Extended Bose–Hubbard model on the chain at fixed chemical potential: moment bootstrap

Each site of the infinite chain holds any number of bosons, n = b†b. A site has 2 neighbours.
H = −Σ_⟨ij⟩ (b_i†b_j + h.c.) + (2/3) Σ_⟨ij⟩ n_i n_j + 2 Σ n_i(n_i − 1) − Σ n_i.
Bound e, the lowest energy per site over all particle numbers.

Bounds and proved ranges are rounded outwards (lower ends down, upper ends up). Gaps come from the rounded bounds.

For a first lower bound, dropping (b_i − b_j)†(b_i − b_j) ≥ 0 and n_i n_j ≥ 0 from every bond leaves 2n(n − 1) − 3n on each site. For n = 0, 1, 2, … this convex function starts 0, −3, −2, 3, so e ≥ −3.

Trial states give the upper bounds −1.219 from a mean-field product with ⟨n⟩ = 0.77 and |⟨b⟩| = 0.79; −1.349 from a product of clusters of 4 sites; −1.389, −1.417, −1.420 and −1.420 from matrix-product states of bond dimension 2, 4, 8 and 12.

The bootstrap works with the moments of a large periodic lattice's ground state, which stays a ground state when averaged over the space group, complex conjugation and the global phase. Let 1 be a neighbour of site 0, and average over the choices. Then
e = −⟨n⟩ + 2⟨b†²b²⟩ − 2⟨b₀†b₁⟩ + (2/3)⟨n₀n₁⟩.
Minimizing this under constraints that the ground state obeys gives a lower bound. For any operators O, the matrix ⟨O†O′⟩ is positive (positivity), and ⟨[H, O]⟩ = 0 (stationarity). As no O can lower the energy, the matrix G(O, O′) = ½⟨O†[H, O′] + O′†[H, O]⟩ is positive too (stability). For example,
G(b, b) = ⟨n⟩ − 4⟨b†²b²⟩ + 2⟨b₀†b₁⟩ − (4/3)⟨n₀n₁⟩
G(b†, b†) = −1 + (25/3)⟨n⟩ + 4⟨b†²b²⟩ − 2⟨b₀†b₁⟩ + (4/3)⟨n₀n₁⟩
G(n, n) = 2⟨b₀†b₁⟩
G(b², b²) = −2⟨b†²b²⟩ − 8⟨b†³b³⟩ + 4⟨b₀†²b₀b₁⟩ − (8/3)⟨b₀†²b₁†b₀²b₁⟩
G(b†b², b†b²) = −3⟨b†²b²⟩ − 11⟨b†³b³⟩ − 4⟨b†⁴b⁴⟩ + 4⟨b₀†²b₀b₁⟩ − (4/3)⟨b₀†²b₁†b₀²b₁⟩ + 2⟨b₀†³b₀²b₁⟩ − (4/3)⟨b₀†³b₁†b₀³b₁⟩
G(b†², b†²) = 4 + (184/3)⟨n⟩ + 50⟨b†²b²⟩ + 8⟨b†³b³⟩ − 8⟨b₀†b₁⟩ + (32/3)⟨n₀n₁⟩ − 4⟨b₀†²b₀b₁⟩ + (8/3)⟨b₀†²b₁†b₀²b₁⟩
G(b, b†b²) = −3⟨b†²b²⟩ − 4⟨b†³b³⟩ + 2⟨b₀†²b₀b₁⟩ − (4/3)⟨b₀†²b₁†b₀²b₁⟩

The first rung is positivity for the operators 1, b₀², b₀³, and b, b† and n on site 0 and its 2 neighbours. Later rungs add stationarity and stability, which grow with the moments in use, and these groups of operators with their adjoints (not counting any that the first rung has):
hops (16 operators): b_i†b_j, n_j on bonds with an end within two steps
far (24 operators): b within seven steps
two-step (6 operators): b_i†b_k for two-step paths that contain site 0
cubics (70 operators): b_i, n_i b_i, n_i b_j, b_i†b_j² on the hops' bonds
pairs (25 operators): b_i², b_i b_j there
quartics (37 operators): b_i†²b_i², b_i†²b_i b_j, n_i n_j there
integers: ⟨O†(n₀ − m)(n₀ − m − 1)O′⟩ is positive, for m = 0…3 and O of degree 2 or less
Each dual certificate is checked in interval arithmetic. Its residual is controlled by a priori bounds ⟨b†ᵏbᵏ⟩ ≤ 1.8, 1.4, 1.1, 0.96, … for k = 1, 2, …, which follow from G(bᵏ, bᵏ) ≥ 0.

Each row keeps the earlier constraints. Where there was a choice, the first column shows the gap that each candidate would leave, and the best was taken. Gaps to −1.420 are relative to the size of the best trial state's hopping energy, which is 1.38.
gap if added | added | moments | largest matrix | e ≥ | gap | seconds (other candidates excluded)
– | first rung | 7 | 4 | −2.334 | 66% | 0.03
– | stationarity and stability | 13 | 4 | −2.334 | 66% | 0.02
hops 12%, far 66%, two-step 45%, cubics 15%, pairs 66%, quartics 66%, integers 66% | hops | 83 | 20 | −1.585 | 12% | 0.06
far 12%, two-step 11%, cubics 7.0%, pairs 8.8%, quartics 7.1%, integers 12% | cubics | 177 | 38 | −1.517 | 7.0% | 0.2
far 7.0%, two-step 6.5%, pairs 5.9%, quartics 4.5%, integers 4.9% | quartics | 843 | 57 | −1.482 | 4.5% | 2
far 4.4%, two-step 3.8%, pairs 4.1%, integers 3.6% | integers | 885 | 57 | −1.470 | 3.6% | 3
far 3.6%, two-step 3.3%, pairs 3.6% | two-step | 966 | 63 | −1.465 | 3.3% | 3
far 3.2%, pairs 3.1% | pairs | 1058 | 63 | −1.463 | 3.1% | 4
– | far | 1223 | 63 | −1.463 | 3.1% | 6
The last rung has 93 stationarity equations. Its gap is 7.0% without stability, 5.4% without hops, 4.5% without quartics, 3.7% without cubics, 3.6% without integers, 3.6% without two-step, 3.2% without pairs, 3.2% without stationarity and still 3.1% without far.

Some optimal moments of the first and last rungs follow. They are uncertified, and quantities at an optimum use their unrounded values. Extremizing a moment on the last rung, with the energy held below the best trial state's, proves a range for it. A dash marks a first-rung moment that isn't in e, or a range that wasn't calculated.
moment | first rung | last rung | proved range
⟨n⟩ | 1.00 | 0.82 | 0.70 to 0.93
⟨b†²b²⟩ | 0.00 | 0.21 | 0.12 to 0.30
⟨b₀†b₁⟩ | 1.00 | 0.71 | 0.60 to 0.79
⟨n₀n₁⟩ | 1.000 | 0.537 | –
⟨b†³b³⟩ | – | 0.015 | –
At the last optimum, G(b, b†b²)² ≤ G(b, b) G(b†b², b†b²) reads 0.163² ≤ 0.684 × 0.414. The density is strictly between 0 and 1, which excludes a Mott insulator of integer filling. Maximizing e under the same constraints, with no trial state, gives e ≤ −0.791. In all, −1.463 ≤ e ≤ −1.420. Fitted to the last rung's moments, the operator A ≈ b₀ + 0.88n₀b₀ − 0.69 Σ_j b_j + 0.046n₀ Σ_j b_j − 0.08 Σ_j n_j b_j has ⟨A†A⟩ = 0.010 before rounding, against 0.82 for its first term alone, so its square is a nearly tight constraint.

With stationarity, stability, hops, cubics and quartics added, at other chemical potentials:
coefficient of Σ n | e ≥ | trial state's e | ⟨n⟩
1 | −0.260 | −0.235 | 0.28 to 0.49
0 | −0.758 | −0.719 | 0.48 to 0.74
−2 | −2.392 | −2.329 | 0.87 to 1.14
−3 | −3.492 | −3.420 | 1.06 to 1.33